Bosons with frustrated hopping on the anisotropic triangular lattice at fixed chemical potential: moment bootstrap

Each site of the infinite anisotropic triangular lattice (parallel chains, joined by zigzag bonds) holds any number of bosons, n = b†b. A site has 2 chain bonds and 4 zigzag bonds.
H = Σ_chain (b_i†b_j + h.c.) + 2 Σ_zigzag (b_i†b_j + h.c.) + 3 Σ n_i(n_i − 1) − (3/2) Σ n_i.
Bound e, the lowest energy per site over all particle numbers.

Bounds and proved ranges are rounded outwards (lower ends down, upper ends up). Gaps come from the rounded bounds.

For a first lower bound, dropping (b_i + b_j)†(b_i + b_j) ≥ 0 from every bond leaves 3n(n − 1) − (23/2)n on each site. For n = 0, 1, 2, … this convex function starts 0, −23/2, −17, −33/2, −10, so e ≥ −17.

Trial states give the upper bounds −5.972 from a mean-field product with ⟨n⟩ = 1.51 and |⟨b⟩| = 1.17; −6.074 from a product of clusters of 4 sites.

The bootstrap works with the moments of a large periodic lattice's ground state, which stays a ground state when averaged over the space group, complex conjugation and the global phase. Let 1 be a neighbour of site 0 across a chain bond and 2 be a neighbour across a zigzag bond, and average over the choices. Then
e = −(3/2)⟨n⟩ + 3⟨b†²b²⟩ + 2⟨b₀†b₁⟩ + 8⟨b₀†b₂⟩.
Minimizing this under constraints that the ground state obeys gives a lower bound. For any operators O, the matrix ⟨O†O′⟩ is positive (positivity), and ⟨[H, O]⟩ = 0 (stationarity). As no O can lower the energy, the matrix G(O, O′) = ½⟨O†[H, O′] + O′†[H, O]⟩ is positive too (stability). For example,
G(b, b) = (3/2)⟨n⟩ − 6⟨b†²b²⟩ − 2⟨b₀†b₁⟩ − 8⟨b₀†b₂⟩
G(b†, b†) = −3/2 + (21/2)⟨n⟩ + 6⟨b†²b²⟩ + 2⟨b₀†b₁⟩ + 8⟨b₀†b₂⟩
G(n, n) = −2⟨b₀†b₁⟩ − 8⟨b₀†b₂⟩
G(b², b²) = −3⟨b†²b²⟩ − 12⟨b†³b³⟩ − 4⟨b₀†²b₀b₁⟩ − 16⟨b₀†²b₀b₂⟩
G(b†b², b†b²) = −(9/2)⟨b†²b²⟩ − (33/2)⟨b†³b³⟩ − 6⟨b†⁴b⁴⟩ − 4⟨b₀†²b₀b₁⟩ − 16⟨b₀†²b₀b₂⟩ − 2⟨b₀†³b₀²b₁⟩ − 8⟨b₀†³b₀²b₂⟩
G(b†², b†²) = 6 + 84⟨n⟩ + 75⟨b†²b²⟩ + 12⟨b†³b³⟩ + 8⟨b₀†b₁⟩ + 32⟨b₀†b₂⟩ + 4⟨b₀†²b₀b₁⟩ + 16⟨b₀†²b₀b₂⟩
G(b, b†b²) = −(9/2)⟨b†²b²⟩ − 6⟨b†³b³⟩ − 2⟨b₀†²b₀b₁⟩ − 8⟨b₀†²b₀b₂⟩

The first rung is positivity for the operators 1, b₀², b₀³, and b, b† and n on site 0 and its 6 neighbours. Later rungs add stationarity and stability, which grow with the moments in use, and these groups of operators with their adjoints (not counting any that the first rung has):
hops (12 operators): b_i†b_j, n_j on bonds at site 0
far (24 operators): b within two steps
cubics (62 operators): b_i, n_i b_i, n_i b_j, b_i†b_j² on the hops' bonds
pairs (25 operators): b_i², b_i b_j there
quartics (37 operators): b_i†²b_i², b_i†²b_i b_j, n_i n_j there
integers: ⟨O†(n₀ − m)(n₀ − m − 1)O′⟩ is positive, for m = 0…3 and O of degree 2 or less
Each dual certificate is checked in interval arithmetic. Its residual is controlled by a priori bounds ⟨b†ᵏbᵏ⟩ ≤ 3.0, 5.6, 12, 27, … for k = 1, 2, …, which follow from G(bᵏ, bᵏ) ≥ 0.

Each row keeps the earlier constraints. Where there was a choice, the first column shows the gap that each candidate would leave, and the best was taken. Gaps to −6.074 are relative to the size of the best trial state's hopping energy, which is 8.31.
gap if added | added | moments | largest matrix | e ≥ | gap | seconds (other candidates excluded)
– | first rung | 15 | 8 | −9.188 | 37% | 0.04
– | stationarity and stability | 26 | 8 | −9.188 | 37% | 0.04
hops 9.6%, far 37%, cubics 14%, pairs 37%, quartics 30%, integers 35% | hops | 154 | 20 | −6.871 | 9.6% | 0.1
far 9.6%, cubics 6.9%, pairs 9.4%, quartics 6.0%, integers 9.6% | quartics | 409 | 57 | −6.574 | 6.0% | 0.5
far 6.0%, cubics 5.2%, pairs 6.0%, integers 5.9% | cubics | 1050 | 57 | −6.509 | 5.2% | 4
far 4.4%, pairs 5.2%, integers 5.2% | far | 1371 | 57 | −6.443 | 4.4% | 6
pairs 4.4%, integers 4.4% | integers | 1371 | 57 | −6.443 | 4.4% | 8
– | pairs | 1371 | 57 | −6.442 | 4.4% | 8
The last rung has 133 stationarity equations. Its gap is 9.8% without stability, 7.1% without hops, 6.9%* without quartics, 5.9% without cubics, 5.2% without far, 4.5% without stationarity and still 4.4% without integers or without pairs. An asterisk means that the solver stalled short of the optimum, and the entry is the best that was certified with those constraints or some of them.

Some optimal moments of the first and last rungs follow. They are uncertified, and quantities at an optimum use their unrounded values. Extremizing a moment on the last rung, with the energy held below the best trial state's, proves a range for it. A dash marks a first-rung moment that isn't in e, or a range that wasn't calculated.
moment | first rung | last rung | proved range
⟨n⟩ | 1.75 | 1.54 | 1.36 to 1.68
⟨b†²b²⟩ | 1.31 | 1.46 | 1.05 to 1.76
⟨b₀†b₁⟩ | 1.75 | 0.94 | −0.12 to 1.42
⟨b₀†b₂⟩ | −1.750 | −1.298 | –
⟨n₀n₁⟩ | – | 2.372 | –
⟨b†³b³⟩ | – | 0.796 | –
At the last optimum, G(b, b†b²)² ≤ G(b, b) G(b†b², b†b²) reads 1.34² ≤ 2.07 × 5.66. The density is strictly between 1 and 2, which excludes a Mott insulator of integer filling. In all, −6.442 ≤ e ≤ −6.074. Fitted to the last rung's moments, the operator A ≈ b₀ + 0.33n₀b₀ + 0.24 Σ_chain b_j + 0.44 Σ_zigzag b_j − 0.028n₀ Σ_chain b_j − 0.049n₀ Σ_zigzag b_j − 0.0039 Σ_chain n_j b_j + 0.066 Σ_zigzag n_j b_j has ⟨A†A⟩ = 0.0017 before rounding, against 1.5 for its first term alone, so its square is a nearly tight constraint.

With stationarity, stability, hops, quartics and cubics added, at other chemical potentials:
coefficient of Σ n | e ≥ | trial state's e | ⟨n⟩
3/2 | −2.67 | −2.33 | 0.73 to 1.18
0 | −4.39 | −4.00 | 1.01 to 1.44
−3 | −9.03 | −8.54 | 1.54 to 1.96
−9/2 | −11.93 | −11.41 | 1.81 to 2.22